Local energies of the spin-(3/2, ½) Ising chain with single-ion anisotropy and a field along x

Each cell n ∈ ℤ has spins aₙ and bₙ of lengths 3/2 and ½ (ħ = 1), and

H = Σₙ [−aᶻₙbᶻₙ − bᶻₙaᶻₙ₊₁ + 0.5 (aᶻₙ)² − 0.25 (aˣₙ + bˣₙ)].

Bound the ground-state energy per cell, e, by Barta's inequality with Jastrow functions.

Bounds are rounded outwards (lower ones down, upper ones and ⟨H⟩ up), but values after ≈ are rounded to the nearest. Gaps come from the printed bounds.

No off-diagonal element in the z basis is positive. The ground state is then nonnegative, so for any ψ > 0, e is an average of the local energy Hψ/ψ per cell over configurations, and at least its minimum. For spins of length s and z component m, put ψ = φ Π √binomial(2s, s + m). A step from m to m ± 1 then contributes s ∓ m in place of a square root. A pattern lists the sites in the order a₁, b₁, a₂, … and repeats. Single and double arrows are m = ±½ and ±3/2.

For φ = 1 the local energy is −0.875 on ⇑↑, 2.125 on ⇑↓, 0.125 on ↑↓, 0.625 on ⇑↑⇑↓ and −0.375 on ⇑↑↓↑, and a search of all patterns finds nothing lower than −0.875.

For φ = Πₙ u^((aᶻₙ)²) v^(2 (aᶻₙbᶻₙ + bᶻₙaᶻₙ₊₁)), lowering aᶻₙ multiplies φ by u^(−2aᶻₙ + 1) v^(−2bᶻₙ₋₁ − 2bᶻₙ); lowering bᶻₙ, by v^(−2aᶻₙ − 2aᶻₙ₊₁) (with the values before the move).

pattern | local energy | at u = 3/4, v = 3/2
⇑↑ | −0.375 − 0.375u⁻²v⁻² − 0.125v⁻⁶ | −0.6823
⇑↓ | 2.625 − 0.375u⁻²v² − 0.125v⁶ | −0.2988
↑↑ | −0.375 − 0.375v⁻² − 0.125u²v² | −0.6999
↑↓ | 0.625 − 0.375v² − 0.125u²v⁻² | −0.2500
⇑↑↑↑ | −0.375 − 0.1875u⁻²v⁻² − 0.125(v⁻⁴ + v⁻²) − 0.0625u²v² | −0.6825

Each piece of the local energy depends on at most three consecutive spins, so a configuration is a path through overlapping words, and the lowest is a cycle. The table shows a few, including the lowest from a search of them all, the pattern ↑↑, so e ≥ −1075/1536 ≈ −0.6999.

For φ = Πₙ u^((aᶻₙ)²) v^(2 (aᶻₙbᶻₙ + bᶻₙaᶻₙ₊₁)) w^(2 aᶻₙaᶻₙ₊₁) t^(2 bᶻₙbᶻₙ₊₁), lowering aᶻₙ multiplies φ by u^(−2aᶻₙ + 1) v^(−2bᶻₙ₋₁ − 2bᶻₙ) w^(−2aᶻₙ₋₁ − 2aᶻₙ₊₁); lowering bᶻₙ, by v^(−2aᶻₙ − 2aᶻₙ₊₁) t^(−2bᶻₙ₋₁ − 2bᶻₙ₊₁).

pattern | local energy | at u = 11/16, v = 19/12, w = 24/23, t = 16/15
⇑↑ | −0.375 − 0.375u⁻²v⁻²w⁻⁶ − 0.125v⁻⁶t⁻² | −0.6271
⇑↓ | 2.625 − 0.375u⁻²v²w⁻⁶ − 0.125v⁶t⁻² | −0.6467
↑↑ | −0.375 − 0.25v⁻²w⁻² − 0.125(v⁻²t⁻² + u²v²w²) | −0.6717
↑↓ | 0.625 − 0.25v²w⁻² − 0.125(v²t⁻² + u²v⁻²w²) | −0.2517
⇑↑↑↑ | −0.375 − 0.1875u⁻²v⁻²w⁻² − 0.125(v⁻⁴t⁻² + v⁻²w⁻⁶) − 0.0625u²v²w⁶ | −0.67203
↓↓⇓↑⇓↓ | 0.625 − 0.25u⁻²w⁻⁴ − (1/12)(v⁻⁴ + v⁻²w⁻⁶) − (1/24)(v⁶t² + u²v²w⁶) | −0.6708

With words of five spins, the search finds no cycle below the pattern ⇑↑↑↑, so e ≥ −0.6721.

A matrix-product state of bond dimension 8 gives e ≤ −0.62873. Each row below optimizes one factor for every product of z components of its type and of even degree. Distances count places in the order above. The factors printed above were simplified, so a row of the same type can do better. A gap is the distance to −0.62873 as a fraction of that bound's depth below the infinite-temperature energy of 0.625.

products | factors | e ≥ | gap | some lowest patterns | ⟨H⟩ in ψ | time
one site | 1 | −0.875 | 20% | ⇑↑, ↑↑ | −0.12499 | 0.01 s
pairs, distance ≤ 1 | 3 | −0.689 | 4.8% | ⇑↑, ⇑↓, ↑↑ | −0.507 | 0.01 s
pairs, distance ≤ 2 | 5 | −0.672 | 3.5% | ⇑↓, ↑↑, ⇑↑↑↑ | −0.536 | 0.02 s
pairs, distance ≤ 3 | 7 | −0.671 | 3.4% | ⇑↓, ↑↑, ↓↓ | −0.540 | 0.04 s
pairs, distance ≤ 4 | 9 | −0.666 | 3.0% | ⇑↓, ⇑↑⇑↓, ⇑↑↑↑ | not computed | 0.3 s
degree ≤ 4, distance ≤ 2 | 13 | −0.6342 | 0.44% | ⇑↑, ↑↑, ⇓↓ | −0.583 | 0.2 s
degree ≤ 4, distance ≤ 3 | 25 | −0.6321 | 0.27% | ⇑↑, ⇑↓, ↑↑ | −0.606 | 0.7 s

So local energies and that state give −0.6321 ≤ e ≤ −0.62873. The lower bound comes from the optimized factors of the row “degree ≤ 4, distance ≤ 3”, by a separate certificate that is not printed. For comparison, locally translation-invariant density matrices on five spins give e ≥ −0.62938 (0.3 s), a gap of 0.00065, which is 5.2 times narrower than the 0.00337 of local energies. Altogether, with those density matrices, −0.62938 ≤ e ≤ −0.62873.